Casimir bounds for Cr₆Cu₆ as a truncated tetrahedron

Sites 1, 3, 4, 5, 6, 8 are Cr³⁺ (s = 3/2); sites 2, 7, 9, 10, 11, 12 are Cu²⁺ (s = 1/2). H = Σ J Sᵢ·Sⱼ over 18 bonds (model values, cm⁻¹):
J = 100 on 9–10, 10–11, 11–12
J = 20 on 1–2, 1–11, 1–12, 2–3, 2–4, 3–9, 5–7, 6–7, 6–12, 7–8, 8–9, 8–10
J = 6 on 3–4, 4–5, 5–6
Bound E₀, the lowest of its 262,144 energies, by splitting H into solvable pieces.

Bounds are rounded outwards (lower ones down, upper ones up). Gaps, the slack and its shares come from the printed numbers.

If H is a sum of pieces, E₀ is at least the sum of their lowest eigenvalues. S(A) sums the spins on the sites A, so S(A)² = Σ s(s+1) + 2Σ Sᵢ·Sⱼ. Two such spins of sizes a and b, coupled to c (written a ⊗ b → c), have S(A)·S(B) = [c(c+1) − a(a+1) − b(b+1)]/2. Images are under (1 8)(2 7)(3 6)(4 5)(9 12)(10 11).

Minimizing each bond, E₀ ≥ −12×20×(1/2)×(3/2 + 1) − 3×6×(3/2)×(3/2 + 1) − 3×100×(1/2)×(1/2 + 1) = −592.5. That would need S₄·S(2,3,5) = −1.25 − 2×3.75 = −8.75, below its minimum −6.75.

A star is a site with some of its neighbours. A linear program shares the couplings among stars:
  20 S₂·S(1,3,4) ≥ −20×(1/2)×(9/2 + 1) = −55; likewise S₇·S(5,6,8)
  20 S₉·S(3,8,10) ≥ −20×(1/2)×(7/2 + 1) = −45; likewise S₁₂·S(1,6,11)
  3 S₄·S(3,5) ≥ −3×(3/2)×(3 + 1) = −18; likewise S₅·S(4,6)
  20 S₁₀·S(8,9) ≥ −20×(1/2)×(2 + 1) = −30; likewise S₁₁·S(1,12)
  50 S₁₀·S(9,11) ≥ −50×(1/2)×(1 + 1) = −50; likewise S₁₁·S(10,12)
  3 S₃·S₄ ≥ −3×(3/2)×(3/2 + 1) = −11.25; likewise S₅·S₆
  10 S₉·S₁₀ ≥ −10×(1/2)×(1/2 + 1) = −7.5; likewise S₁₁·S₁₂
Pairs in several pieces get their full J: 2×3 = 6 on 3–4, 4–5; 50 + 2×20 + 10 = 100 on 9–10; 2×50 = 100 on 10–11 (and pairs equivalent by symmetry). So E₀ ≥ −2×55 − 2×45 − 2×18 − 2×30 − 2×50 − 2×11.25 − 2×7.5 = −433.5. No weights do better: ⟨Sᵢ·Sⱼ⟩ = −1.25 on 1–2, 7–8; −0.75 on 1–11, 1–12, 2–3, 2–4, 3–9, 5–7, 6–7, 6–12, 8–9, 8–10, 9–10, 11–12; −3.75 on 3–4, 5–6; −2.25 on 4–5; −0.25 on 10–11 obeys all such inequalities at this energy. But it makes S(2,3,4)² = 8.25 + 2×(−2×0.75 − 3.75) = −2.25, below its minimum 0.75.

Adding triangles:
  14 S₂·S(1,3,4) ≥ −14×(1/2)×(9/2 + 1) = −38.5; likewise S₇·S(5,6,8)
  20 S₉·S(3,8,10) ≥ −20×(1/2)×(7/2 + 1) = −45; likewise S₁₂·S(1,6,11)
  20 S₁₀·S(8,9,11) ≥ −20×(1/2)×(5/2 + 1) = −35; likewise S₁₁·S(1,10,12)
  3 S(2,3,4)² ≥ 3×(1/2)×(3/2) = 2.25; likewise S(5,6,7)²
  30 S₁₀·S(9,11) ≥ −30×(1/2)×(1 + 1) = −30; likewise S₁₁·S(10,12)
  6 S₁·S₂ ≥ −6×(1/2)×(3/2 + 1) = −7.5; likewise S₇·S₈
  6 S₄·S₅ ≥ −6×(3/2)×(3/2 + 1) = −22.5
  30 S₉·S₁₀ ≥ −30×(1/2)×(1/2 + 1) = −22.5; likewise S₁₁·S₁₂
Pairs in several pieces get their full J: 14 + 6 = 20 on 1–2, 2–3, 2–4; 2×30 + 2×20 = 100 on 9–10, 10–11 (and pairs equivalent by symmetry). Subtract the squares' s(s+1) terms, 6×0.75 + 12×3.75 = 49.5. So E₀ ≥ −2×38.5 − 2×45 − 2×35 + 2×2.25 − 2×30 − 2×7.5 − 22.5 − 2×22.5 − 49.5 = −424.5.

S(A)², S(B)² and S(A)·S(B) commute, so mixed pieces are solvable too, bonded or not:
  −(25/21) S₁·S(2,3,4) + (29/42) S(2,3,4)² is least at 3/2 ⊗ 1/2 → 2: −(25/21)×(3/4) + (29/42)×(3/4) = −3/8 [2 images]
  −(12/7) S(1,2)·S(3,4) + (3/7) S(1,2)² + (6/7) S(3,4)² is least at 2 ⊗ 2 → 4: −(12/7)×4 + (3/7)×6 + (6/7)×6 = 6/7 [2 images]
  20 S(1,10)·S(11,12) + 30 S(11,12)² is least at 2 ⊗ 1 → 1: 20×(−3) + 30×2 = 0 [2 images]
  (61/3) S₂·S(1,3,4) + (61/42) S(1,3,4)² is least at 1/2 ⊗ 7/2 → 3: (61/3)×(−9/4) + (61/42)×(63/4) = −183/8 [2 images]
  20 S₉·S(3,10) ≥ −20×(1/2)×(2 + 1) = −30; likewise S₁₂·S(6,11)
  10 S(9,10,11)² ≥ 10×(1/2)×(3/2) = 15/2; likewise S(10,11,12)²
  6 S₄·S₅ ≥ −6×(3/2)×(3/2 + 1) = −45/2
  −40 S₉·S₁₁ ≥ −40×(1/2)×(1/2) = −10; likewise S₁₀·S₁₂
  20 S₁₀·S₁₁ ≥ −20×(1/2)×(1/2 + 1) = −15
Pairs in several pieces get their full J: 61/3 + 6/7 − 25/21 = 20 on 1–2; 61/21 − 25/21 − 12/7 = 0 on 1–3, 1–4; 61/3 + 29/21 − 12/7 = 20 on 2–3, 2–4; 61/21 + 12/7 + 29/21 = 6 on 3–4; 60 + 2×20 = 100 on 9–10; 2×20 − 40 = 0 on 9–11; 5×20 = 100 on 10–11 (and pairs equivalent by symmetry). Subtract the squares' s(s+1) terms, (331/21)×(15/4) + (3827/21)×(3/4) = 2741/14. So E₀ ≥ −2×3/8 + 2×6/7 − 2×183/8 − 2×30 + 2×15/2 − 45/2 − 2×10 − 15 − 2741/14 = −4803/14.

Any state's mean energy bounds E₀ from above. A collinear state with 2, 5, 6, 8, 9, 11 down frustrates 1–12, 3–4, 5–6, 8–9 and gives −3×25 − 10×15 − 13.5 + 2×13.5 + 2×15 = −181.5. In a coupled state Sᵢ acts as gᵢS(A) (projection theorem), with g = 1 at first. Joining A to B adds the energy K times the product S(A)·S(B), where K = Σ J gᵢgⱼ over the bonds between them:
  Align S(5,8) to 3: g = 1/2.
  Align S(6,9) to 2: g = 1/4 for s = 1/2 and 3/4 for s = 3/2.
  Align S(10,12) to 1: g = 1/2.
  S₁ with S₂, 3/2 ⊗ 1/2 → 1: product (2 − 3.75 − 0.75)/2 = −1.25, K = 20, energy −25; g scales by (3.75 − 1.25)/2 = 5/4 and −1/4.
  S(5,8) with S₇, 3 ⊗ 1/2 → 5/2: product (8.75 − 12 − 0.75)/2 = −2, K = 2×20×(1/2) = 20, energy −40; g scales by (12 − 2)/8.75 = 8/7 and −1/7.
  S(10,12) with S₁₁, 1 ⊗ 1/2 → 1/2: product (0.75 − 2 − 0.75)/2 = −1, K = 2×100×(1/2) = 100, energy −100; g scales by (2 − 1)/0.75 = 4/3 and −1/3.
  S(1,2) with S(5,7,8), 1 ⊗ 5/2 → 3/2: product (3.75 − 2 − 8.75)/2 = −3.5, K = 0, energy 0; g scales by (2 − 3.5)/3.75 = −2/5 and 7/5.
  S(1,2,5,7,8) with S₃, 3/2 ⊗ 3/2 → 3: product (12 − 3.75 − 3.75)/2 = 2.25, K = 20×(1/10) = 2, energy 4.5; g scales by 1/2 and 1/2.
  S(6,9) with S(10,11,12), 2 ⊗ 1/2 → 3/2: product (3.75 − 6 − 0.75)/2 = −1.5, K = 20×(2/3)×(3/4) + 100×(1/4)×(2/3) = 80/3, energy −40; g scales by (6 − 1.5)/3.75 = 6/5 and −1/5.
  S(1,2,3,5,7,8) with S₄, 3 ⊗ 3/2 → 3/2: product (3.75 − 12 − 3.75)/2 = −6, K = 20×(1/20) + 6×(1/2) + 6×(2/5) = 6.4, energy −38.4; g scales by (12 − 6)/3.75 = 8/5 and −3/5.
  S(1…5,7,8) with S(6,9,10,11,12), 3/2 ⊗ 3/2 → 0: product (0 − 3.75 − 3.75)/2 = −3.75, K = 3016/375, energy −30.16.
So E₀ ≤ −25 − 2×40 − 100 + 4.5 − 38.4 − 30.16 = −269.06, with S = 0.

method | certified E₀ | relative gap to −296.17
18 bonds | ≥ −592.50 | 100%
+ 48 stars | ≥ −433.50 | 46%
+ 4 triangles | ≥ −424.50 | 43%
16 pieces as above | ≥ −343.08 | 16%
best mixed pieces found on pairs, ≤ 6 connected sites, stars or bicliques (0.6 s) | ≥ −340.27 | 15%
SDP, ⟨O†O⟩ ≥ 0 for O linear in the spins (36 moments, <0.1 s) | ≥ −487.57 | 65%
SDP, O quadratic (975 moments, 0.9 s) | ≥ −305.86 | 3.3%
collinear | ≤ −181.50 | 39%
coupled | ≤ −269.06 | 9.2%
matrix-product state (80 multiplets kept, S = 3, 3 s) | ≤ −296.17 | 0

Uncertified ⟨Sᵢ·Sⱼ⟩, averaged over images, in the matrix-product state (coupled state in brackets): −1.08 (−1.13) on 1–2, −0.02 (0.21) on 1–11, −0.38 (−0.46) on 1–12, −0.37 (0.38) on 2–3, −0.34 (−0.65) on 2–4, −2.15 (−2.58) on 3–4, −0.84 (−0.83) on 3–9, −2.97 (−2.40) on 4–5, −0.43 (−0.38) on 9–10, −0.45 (−0.50) on 10–11. The last split's slack, −296.17 + 343.08 = 46.91, divides among its pieces by how far their means in that state (from unrounded correlations) exceed their minima:
piece | mean | minimum | share with images
20 S(1,10)·S(11,12) + 30 S(11,12)² | 5.8 | 0 | 25%
20 S₉·S(3,10) | −25.4 | −30 | 20%
20 S₁₀·S₁₁ | −9.1 | −15 | 13%
−40 S₉·S₁₁ | −7.4 | −10 | 11%
6 S₄·S₅ | −17.8 | −22.5 | 10%
−(25/21) S₁·S(2,3,4) + (29/42) S(2,3,4)² | 1.25 | −0.375 | 7%
−(12/7) S(1,2)·S(3,4) + (3/7) S(1,2)² + (6/7) S(3,4)² | 2.4 | 6/7 | 7%
(61/3) S₂·S(1,3,4) + (61/42) S(1,3,4)² | −21.88 | −22.875 | 4%
10 S(9,10,11)² | 8.48 | 7.5 | 4%
Rounding makes the shares total 101%.